OHe⁹⁺ at a bond length of 0.15: from a local energy fitted at a few configurations to a proof

An electron moves around two fixed nuclei on the z axis: A, of charge 8, at z = −0.075, and B, of charge 2, at z = 0.075. Its distances are a from A and b from B. E is the ground-state energy. In atomic units, without the constant Coulomb energy between A and B,
  H = −∇²/2 + V, with V = −8/a − 2/b.
A large variational calculation gives E ≈ −43.3337 (computed), and the continuum starts at 0. The task is to prove a lower bound without a basis set.

Use the prolate spheroidal coordinates λ = 20(a + b)/3 and μ = 20(a − b)/3, and let p = λ² − μ², so that λ ≥ 1, −1 ≤ μ ≤ 1 and V = 80μ/p − 400λ/(3p). The lowest state is unique and has no nodes, so it is a function of λ and μ. With Δ = ∇²,
  |∇λ|² = 1600(λ² − 1)/(9p), |∇μ|² = 1600(1 − μ²)/(9p), ∇λ·∇μ = 0, Δλ = 3200λ/(9p), Δμ = −3200μ/(9p).

The local energy of φ = exp(−S) is
  W = Hφ/φ = V + ΔS/2 − |∇S|²/2.
For any state ψ of this form, integration by parts gives ⟨ψ|H − W|ψ⟩ = ∫|∇ψ − ψ∇φ/φ|²/2 ≥ 0, so E ≥ inf W (Barta's inequality). Here S must be finite inside the region. It may have cusps, but no kink across a surface, which would add a delta function to W. It is easy to choose the coefficients that maximize the lowest W on a sample of configurations, but that proves nothing, since the optimum tends to push W down wherever it is not sampled. So minimize W numerically to find a counterexample, a simple configuration where W is lower, add it to the sample, and optimize again. The coefficients are rounded one at a time, optimizing the rest again. Rounding can lower W a little. The final bound is a round number just below inf W, and its gap to E comes from the printed numbers. Where W can diverge, the constraint is that its leading coefficient is not negative. Limits are for ε → 0⁺.

Take S = αλ + βμ + γ ln(4 − μ) + δ/λ² + η ln(5 + λ + μ), for which
  ∂S/∂λ = −2δ/λ³ + α + η/(5 + λ + μ),
  ∂S/∂μ = β − γ/(4 − μ) + η/(5 + λ + μ),
  ΔS = 3200δ(λ² − 1)/(3λ⁴p) − 6400δ/(9λ²p) + 3200αλ/(9p) − 3200βμ/(9p) + 3200γμ/(9p(4 − μ)) − 1600γ(1 − μ²)/(9p(4 − μ)²) + 3200ηλ/(9p(5 + λ + μ)) − 3200ημ/(9p(5 + λ + μ)) − 1600η(λ² − 1)/(9p(5 + λ + μ)²) − 1600η(1 − μ²)/(9p(5 + λ + μ)²).
The last three terms of S were picked by scanning about 35 simple ones, with constants sized from the variational wave function. That scan already optimized S over all configurations, and proved E ≥ −43.73 with
  S = 0.691λ + 0.857μ + 1.5 ln(4 − μ) + 0.004/λ² − 0.1 ln(5 + λ + μ).
Here the coefficients are found again from a sample, and the known optimum's gap to E sets how finely to round, and when to stop.

Begin with a sample of typical configurations, drawn at random from the variational wave function and moved to the nearest points of a coarse grid:
  λ = 2, μ = −0.5 (0.11 from A): W ≈ −81.778 + 94.815α + 23.704β − 6.1454γ + 2.963δ + 16.13η − (8.4327α − 2.1082δ + 1.2973η)² − (4.2164β − 0.93697γ + 0.64867η)²
  λ = 1.4, μ = −1 (on the axis, 0.030 from A): W ≈ −277.778 + 259.259α + 185.185β − 37.037γ − 50.1334δ + 79.2562η − (9.42809α − 6.87179δ + 1.74594η)²
  λ = 2, μ = 0 (in the midplane): W ≈ −66.667 + 88.889α − 1.3889γ + 2.7778δ + 10.884η − (8.165α − 2.0412δ + 1.1664η)² − (4.714β − 1.1785γ + 0.67344η)²
  λ = 5, μ = 0 (in the midplane): W ≈ −26.67 + 35.56α − 0.2222γ + 0.2503δ + 2.667η − (9.238α − 0.1478δ + 0.9238η)² − (1.886β − 0.4714γ + 0.1886η)²
  λ = 3, μ = −0.5 (0.19 from A): W ≈ −50.286 + 60.952α + 10.159β − 2.6337γ + 1.505δ + 7.9012η − (9.015α − 0.66778δ + 1.202η)² − (2.7603β − 0.61339γ + 0.36803η)²
  λ = 3, μ = 0 (in the midplane): W ≈ −44.444 + 59.259α − 0.61728γ + 1.4632δ + 6.0185η − (8.8889α − 0.65844δ + 1.1111η)² − (3.1427β − 0.78567γ + 0.39284η)²

Round 1. The best coefficients for the sample are about η = 12, δ = 2.9, γ = −23, β = −6.1715 and α = −0.8456, and the lowest W in it is then −30.65. That is above the computed E, so W must be lower somewhere else.
A counterexample is λ = 1, μ = 1 − ε (at B), where
  εW → 800α/9 − 800β/9 + 800γ/27 − 1600δ/9 − 80/3.
With these coefficients that is −750, so W → −∞. Add it to the sample.

Round 2. The best coefficients for the sample are about η = −0.43, δ = 0.61, γ = 11.5, β = 2.994 and α = 0.681, and the lowest W in it is then −39.71. That is above the computed E, so W must be lower somewhere else.
A counterexample is λ = 1, μ = ε − 1 (at A), where
  εW → 800α/9 + 800β/9 − 160γ/9 − 1600δ/9 + 320η/9 − 320/3.
With these coefficients that is −110, so W → −∞. Add it to the sample.

Round 3. The best coefficients for the sample are about η = −0.06, δ = 0.005, γ = 1.27, β = 0.8005 and α = 0.6875, and the lowest W in it is then −43.58.
A counterexample is λ = 2, μ = 1 (on the axis, 0.075 from B), where
  W ≈ −62.222 + 118.52α − 59.259β + 19.753γ + 3.7037δ + 6.0185η − (9.4281α − 2.357δ + 1.1785η)².
With these coefficients that is −44.39. Add it to the sample.

Round 4. The best coefficients for the sample are about η = −0.11, δ = 0.0036, γ = 1.4, β = 0.8365 and α = 0.695, and the lowest W in it is then −43.63.
A counterexample is λ = 2.3, μ = 0.7 (0.12 from B), where
  W ≈ −52.222 + 85.185α − 25.926β + 6.9891γ + 3.0308δ + 6.0185η − (8.9132α − 1.4651δ + 1.1141η)² − (3.0732β − 0.93127γ + 0.38415η)².
With these coefficients that is −43.88. Add it to the sample.

Round 5. The best coefficients for the sample are about η = −0.16, δ = 0.0022, γ = 1.52, β = 0.8703 and α = 0.7022, and the lowest W in it is then −43.67.
A counterexample is λ = 1/ε + 1, μ = 0 (far away, in the midplane), where
  W → −800α²/9.
With these coefficients that is −43.83. Add it to the sample.

Round 6. The best coefficients for the sample are about η = −0.15, δ = 0.003, γ = 1.52, β = 0.8691 and α = 0.7009, and the lowest W in it is then −43.67.
A counterexample is λ = 2.5, μ = 0.4 (0.16 from B), where
  W ≈ −49.48 + 72.979α − 11.677β + 2.2975γ + 2.4288δ + 6.3356η − (8.7538α − 1.1205δ + 1.1081η)² − (3.5015β − 0.97264γ + 0.44323η)².
With these coefficients that is −43.77. Add it to the sample.

Round 7. The best coefficients for the sample are about η = −0.11, δ = 0.003, γ = 1.47, β = 0.852 and α = 0.6923, and the lowest W in it is then −43.71.
A counterexample is λ = 1.6, μ = −1 (on the axis, 0.045 from A), where
  W ≈ −188.034 + 182.336α + 113.96β − 22.792γ − 7.65113δ + 50.0756η − (9.42809α − 4.60356δ + 1.68359η)².
With these coefficients that is −43.79. Add it to the sample.

Round 8. The best coefficients for the sample are about η = −0.098, δ = 0.004, γ = 1.47, β = 0.851 and α = 0.6902, and the lowest W in it is then −43.70.
A counterexample is λ = 2.2, μ = 0.5 (0.13 from B), where
  W ≈ −55.2 + 85.2α − 19.4β + 4.35γ + 3.04δ + 7.05η − (8.62α − 1.62δ + 1.12η)² − (3.81β − 1.09γ + 0.495η)².
With these coefficients that is −43.75. Add it to the sample.

Round 9. The best coefficients for the sample are about η = −0.13, δ = 0.003, γ = 1.52, β = 0.866 and α = 0.696, and the lowest W in it is then −43.71.
No configuration is much lower now. With S = 0.696λ + 0.866μ + 1.52 ln(4 − μ) + 0.003/λ² − 0.13 ln(5 + λ + μ), the inequality W ≥ −43.73, with its denominators cleared, was verified rigorously for all configurations by Bernstein subdivision. That proves E ≥ −43.73, which leaves a gap of 0.40 to the computed E. This bound is the same as the one that the scan had already proved. Without rounding, the lowest W in the sample could reach −43.70 (computed). So no coefficients can give more than about that, and the rest of the gap needs more terms.